Two-electron density-matrix bounds for CaH₃⁻ with Ca–H1 at 2.6 Å, (6e, 7o)

The model geometry is planar D3h, with these bond lengths in Å: each Ca–H 2.13. From there Ca–H1 is set to 2.6 Å, the pieces moving rigidly. H is the Coulomb Hamiltonian of 6 electrons in the 7 natural orbitals of a ¹A₁ CASSCF/cc-pVDZ solution, with 9 inner orbitals (5 a₁, 2 b₁, 2 b₂) kept full. This finite model is defined by its integrals in double precision, and its lower bounds say nothing about the continuum.

Orbitals (C2v labels; main atomic weights; outer means beyond the valence shells):
1 (a₁): σ(Ca–H2, Ca–H3); H2/H3 1s 64%, Ca 4s 32%
2 (b₂): σ(Ca–H2, Ca–H3); H2/H3 1s 87%, Ca 4p 9%
3 (a₁): σ(Ca–H1); H1 1s 75%, Ca 4p 10%
4 (a₁): σ*(Ca–H); Ca 4s 43%, H1 1s 21%, non-valence 12%
5 (a₁): σ*(Ca–H); Ca 4p 45%, H2/H3 1s 16%, non-valence 26%
6 (b₂): σ*(Ca–H2, Ca–H3); Ca 4p 54%, H2/H3 1s 13%, non-valence 33%
7 (b₁): outer H2/H3 p

The determinant Φ with occupations |2220000⟩ lies at −678.4454 hartree. E is H's lowest singlet eigenvalue, in millihartree (mEh) from there, and −E will be called the correlation energy. How closely does each positivity condition bound E, and what does it forbid?

Energy bounds are rounded outwards (lower ones down, upper ones up). The gaps and percentages that follow come from the printed numbers, and are rounded down where marked ≥.

⟨H⟩ is linear in the one- and two-electron density matrices (the moments), so its minimum under conditions that every state obeys is a lower bound, here certified in interval arithmetic. The minimizing moments are called the optimum. With annihilators a, occupations n = a†a and their total N, ⟨B†B⟩ ≥ 0 for any linear combination B of monomials aa (D), a†a† (Q) or a†a (G). For aaa (T1) or a†aa (T2), the three-electron terms cancel in ⟨B†B + BB†⟩ ≥ 0. The moments are spin-invariant, and obey the sum rules ⟨X(N − 6)⟩ = ⟨XS_z⟩ = 0 for X = 1 or a†a. So the 6 electrons form 6 singlet and 9 triplet pairs, and the 8 holes 10 and 18. The 245 distinct moments fill blocks of these sizes.
operators | A₁ | A₂ | B₁ | B₂
D, Q, spin 0 | 14 | 2 | 4 | 8
D, Q, spin 1 | 7 | 2 | 4 | 8
G, spin 0 | 21 | 4 | 8 | 16
G, spin 1 | 21 | 4 | 8 | 16
T1, spin 1/2 | 40 | 16 | 20 | 36
T1, spin 3/2 | 8 | 8 | 7 | 12
T2, spin 1/2 | 124 | 48 | 61 | 110
T2, spin 3/2 | 48 | 24 | 27 | 48

H couples Φ by V = 95 mEh to a function with occupations |2202000⟩ that lies Δ = 778 above it, so those two alone reach about Δ/2 − √(V² + Δ²/4) = −11. Full CI (152 ¹A₁ functions) gives a state Ψ with the leading weights |2220000⟩ 0.947, |2202000⟩ 0.016, |1120110⟩ 0.0092, |2201100⟩ 0.0048, |1121010⟩ 0.0041, |2020020⟩ 0.0030 and occupations 1.972, 1.967, 1.953, 0.050, 0.031, 0.026, 0.001. Ψ proves E ≤ −50.3165 and is numerically exact, so a lower bound's gap to that is its own slack. Among cheaper upper bounds, CISD (35 functions) gives −48.63, CISDT (80 functions) gives −48.69 and CISDTQ (130 functions) gives −50.3013.

In the ladder, Pauli caps each spin orbital at one electron. An eigenvalue is the least value of a condition's mean square over B with coefficients of norm 1, and the last column has those below −10⁻⁵ of the next two conditions, at each optimum.
conditions | E ≥ | gap | gap over −E | seconds | eigenvalues
D | −1272 | 1221.6835 | 2428% | 0.05 | Q −2.0, G −6.0
D+Pauli | −1230 | 1179.6835 | 2345% | 0.05 | Q −1.0, G −1.5
DQ | −62.05 | 11.7335 | 23% | 0.08 | G −0.065, T1 −0.034
DG | −50.684 | 0.3675 | 0.73% | 0.1 | Q −0.0096, T1 −0.0096
DQG | −50.542 | 0.2255 | 0.45% | 0.2 | T1 −0.00087, T2 −0.0027
DQG+T1 | −50.3572 | 0.0407 | 0.081% | 0.3 | T2 −0.00025
DQG+T2 | −50.3186 | 0.0021 | 0.0042% | 1.2 | T1 −0.00001
DQG+T1+T2 | −50.3178 | 0.0013 | 0.0026% | 1.3 | –

D alone lets orbital 2 [σ(Ca–H2, Ca–H3)] hold 2.83 electrons, and Pauli closes 3.4% of the D gap.

The D+Pauli optimum violates Q, for example on orbital 3 [σ(Ca–H1)]. For B = a†₃↑a†₃↓, B†B = (1−n₃↑)(1−n₃↓) = 1 − n₃↑ − n₃↓ + n₃↑n₃↓ has the mean 0.022 in Ψ, but −0.673 in that optimum. In all, Q closes 99.0% of the D+Pauli gap. Imposing this inequality alone gives E ≥ −1115, or 9.8% of the gain from Q.

The DQ optimum violates G, for example on orbitals 1, 2 [σ(Ca–H2, Ca–H3)]. Take B₁ = a†₂↑a₁↓ and B₂ = a†₁↑a₂↓.
rounded mean of | Ψ | DQ
B₁†B₁ = n₁↓(1−n₂↑) = n₁↓ − n₁↓n₂↑ | 0.010 | −0.003
B₂†B₂ = (1−n₁↑)n₂↓ = n₂↓ − n₁↑n₂↓ | 0.007 | −0.005
B₁†B₂ = a†₁↓a₂↑a†₁↑a₂↓ = −a†₁↑a†₁↓a₂↓a₂↑ | −0.007 | −0.013
The last column's −0.005 for B₂ is already impossible, and the cross term makes it worse. For B = B₁ + B₂, ⟨B†B⟩ = −0.003 − 0.005 − 2×0.013 = −0.034, against 0.003 in Ψ. In all, G closes 98% of the DQ gap. Imposing this 2×2 block alone gives E ≥ −59.59, or 21% of the gain from G. All of G on these 2 orbitals gives E ≥ −56.39, or 49% of that gain.

The DG optimum violates Q, for example on orbitals 1 [σ(Ca–H2, Ca–H3)], 3 [σ(Ca–H1)] and 4 [σ*(Ca–H)]. Take B₁ = a†₄↑a†₄↓, B₂ = a†₃↑a†₃↓ and B₃ = a†₁↑a†₁↓.
rounded mean of | Ψ | DG
B₁†B₁ = (1−n₄↑)(1−n₄↓) = 1 − n₄↑ − n₄↓ + n₄↑n₄↓ | 0.9679 | 0.9691
B₂†B₂ = (1−n₃↑)(1−n₃↓) = 1 − n₃↑ − n₃↓ + n₃↑n₃↓ | 0.0219 | 0.0213
B₃†B₃ = (1−n₁↑)(1−n₁↓) = 1 − n₁↑ − n₁↓ + n₁↑n₁↓ | 0.0062 | 0.0068
B₁†B₂ = a₄↓a₄↑a†₃↑a†₃↓ = a†₃↑a†₃↓a₄↓a₄↑ | −0.1258 | −0.1290
B₁†B₃ = a₄↓a₄↑a†₁↑a†₁↓ = a†₁↑a†₁↓a₄↓a₄↑ | −0.0219 | −0.0284
B₂†B₃ = a₃↓a₃↑a†₁↑a†₁↓ = a†₁↑a†₁↓a₃↓a₃↑ | 0.0014 | −0.0033
For B = B₁ + 6B₂ + 5B₃, the last column gives ⟨B†B⟩ = 0.9691 + 36×0.0213 + 25×0.0068 − 12×0.1290 − 10×0.0284 − 60×0.0033 = −0.1241, against 0.2667 in Ψ. In all, Q closes 39% of the DG gap. Imposing this 3×3 block alone gains next to nothing. All of Q on these 3 orbitals gives E ≥ −50.680, or 2.8% of the gain from Q.

The DQG optimum violates T1, for example on orbitals 1, 2 [σ(Ca–H2, Ca–H3)], 3 [σ(Ca–H1)], 4 [σ*(Ca–H)] and 6 [σ*(Ca–H2, Ca–H3)]. Take B₁ = a₆↓a₃↑a₂↑ and B₂ = a₄↓a₃↑a₁↑ (braces are anticommutators).
rounded mean of | Ψ | DQG
{B₁†, B₁} = n₂↑n₃↑n₆↓ + (1−n₂↑)(1−n₃↑)(1−n₆↓) = 1 − n₂↑ − n₃↑ − n₆↓ + n₂↑n₃↑ + n₂↑n₆↓ + n₃↑n₆↓ | 0.00569 | 0.00537
{B₂†, B₂} = n₁↑n₃↑n₄↓ + (1−n₁↑)(1−n₃↑)(1−n₄↓) | 0.00293 | 0.00327
{B₁†, B₂} = [n₃↑ + (1−n₃↑)]a†₂↑a†₆↓a₄↓a₁↑ = a†₂↑a†₆↓a₄↓a₁↑ | 0.00404 | 0.00454
In the last column the cross term's size exceeds the Cauchy–Schwarz limit √(0.00537×0.00327) = 0.00419. For B = B₁ − B₂, ⟨B†B + BB†⟩ = 0.00537 + 0.00327 − 2×0.00454 = −0.00044, against 0.00054 in Ψ. In all, T1 closes 82% of the DQG gap. Imposing this 2×2 block alone gains next to nothing. All of T1 on these 5 orbitals gives E ≥ −50.533, or 4.9% of the gain from T1.

The DQG optimum violates T2, for example on orbitals 4, 5 [σ*(Ca–H)] and 6 [σ*(Ca–H2, Ca–H3)]. Take B₁ = a†₄↓a₆↑a₅↑, B₂ = a†₄↓a₆↑a₄↑ and B₃ = a†₆↓a₅↑a₄↑.
rounded mean of | Ψ | DQG
{B₁†, B₁} = (1−n₄↓)n₅↑n₆↑ + n₄↓(1−n₅↑)(1−n₆↑) = n₄↓ − n₄↓n₅↑ − n₄↓n₆↑ + n₅↑n₆↑ | 0.0174 | 0.0172
{B₂†, B₂} = n₄↑(1−n₄↓)n₆↑ + (1−n₄↑)n₄↓(1−n₆↑) | 0.0049 | 0.0046
{B₃†, B₃} = n₄↑n₅↑(1−n₆↓) + (1−n₄↑)(1−n₅↑)n₆↓ | 0.0055 | 0.0028
{B₁†, B₂} = [(1−n₄↓)n₆↑ − n₄↓(1−n₆↑)]a†₅↑a₄↑ = −(n₄↓ − n₆↑)a†₅↑a₄↑ | 0.0053 | 0.0042
{B₁†, B₃} = [n₅↑ + (1−n₅↑)]a†₆↑a†₆↓a₄↓a₄↑ = a†₆↑a†₆↓a₄↓a₄↑ | 0.0023 | 0.0026
{B₂†, B₃} = [n₄↑ + (1−n₄↑)]a†₆↑a†₆↓a₅↑a₄↓ = a†₆↑a†₆↓a₅↑a₄↓ | −0.0034 | −0.0034
For B = B₁ − 2B₂ − 2B₃, the last column gives ⟨B†B + BB†⟩ = 0.0172 + 4×0.0046 + 4×0.0028 − 4×0.0042 − 4×0.0026 − 8×0.0034 = −0.0076, against 0.0014 in Ψ. In all, T2 closes 99.1% of the DQG gap. Imposing this 3×3 block alone gives E ≥ −50.539, or 1.3% of the gain from T2. All of T2 on these 3 orbitals gives E ≥ −50.536, or 2.7% of that gain.

The DQG+T1 optimum violates T2, for example on orbitals 4, 5 [σ*(Ca–H)] and 6 [σ*(Ca–H2, Ca–H3)]. Take B₁ = a†₄↓a₆↑a₅↑, B₂ = a†₆↓a₅↑a₄↑ and B₃ = a†₅↓a₆↑a₄↑.
rounded mean of | Ψ | DQG+T1
{B₁†, B₁} = (1−n₄↓)n₅↑n₆↑ + n₄↓(1−n₅↑)(1−n₆↑) = n₄↓ − n₄↓n₅↑ − n₄↓n₆↑ + n₅↑n₆↑ | 0.017448 | 0.017356
{B₂†, B₂} = n₄↑n₅↑(1−n₆↓) + (1−n₄↑)(1−n₅↑)n₆↓ | 0.005548 | 0.005687
{B₃†, B₃} = n₄↑(1−n₅↓)n₆↑ + (1−n₄↑)n₅↓(1−n₆↑) | 0.005204 | 0.005224
{B₁†, B₂} = [n₅↑ + (1−n₅↑)]a†₆↑a†₆↓a₄↓a₄↑ = a†₆↑a†₆↓a₄↓a₄↑ | 0.002342 | 0.002314
{B₁†, B₃} = −[n₆↑ + (1−n₆↑)]a†₅↑a†₅↓a₄↓a₄↑ = −a†₅↑a†₅↓a₄↓a₄↑ | −0.004993 | −0.005098
{B₂†, B₃} = −[n₄↑ + (1−n₄↑)]a†₅↑a†₅↓a₆↓a₆↑ = −a†₅↑a†₅↓a₆↓a₆↑ | −0.005097 | −0.005176
For B = B₁ + 4B₂ + 5B₃, the last column gives ⟨B†B + BB†⟩ = 0.017356 + 16×0.005687 + 25×0.005224 + 8×0.002314 − 10×0.005098 − 40×0.005176 = −0.000560, against 0.001242 in Ψ. In all, T2 closes 97% of the DQG+T1 gap. Imposing this 3×3 block alone gains next to nothing. All of T2 on these 3 orbitals gains next to nothing.

The optima's moments, here and above, are uncertified. In this selection, n with no arrow counts both spins, and S is an orbital's spin.
rounded mean of | Ψ | DQG+T1+T2 | DQG+T1 | DQG | DQ
n₁ | 1.972 | 1.972 | 1.972 | 1.972 | 1.976
n₂ | 1.967 | 1.967 | 1.966 | 1.966 | 1.972
n₃ | 1.953 | 1.953 | 1.953 | 1.953 | 1.970
n₄ | 0.050 | 0.050 | 0.050 | 0.050 | 0.030
n₅ | 0.031 | 0.031 | 0.031 | 0.031 | 0.025
n₆ | 0.026 | 0.026 | 0.026 | 0.026 | 0.023
n₇ | 0.001 | 0.001 | 0.001 | 0.002 | 0.003
a†₄↑a†₄↓a₃↓a₃↑ | −0.126 | −0.126 | −0.126 | −0.128 | −0.127
a†₆↑a†₆↓a₂↓a₂↑ | −0.056 | −0.056 | −0.056 | −0.055 | −0.077
a†₅↑a†₅↓a₂↓a₂↑ | −0.052 | −0.052 | −0.051 | −0.050 | −0.064
S₁·S₂ | −0.010 | −0.010 | −0.010 | −0.010 | −0.008
S₅·S₆ | −0.008 | −0.008 | −0.008 | −0.007 | −0.005

So −50.3178 ≤ E ≤ −50.3165. CISD provably holds at least 48.63/50.542 ≥ 96.2% of the correlation energy by DQG, and 48.63/50.3178 ≥ 96.6% by DQG+T1+T2.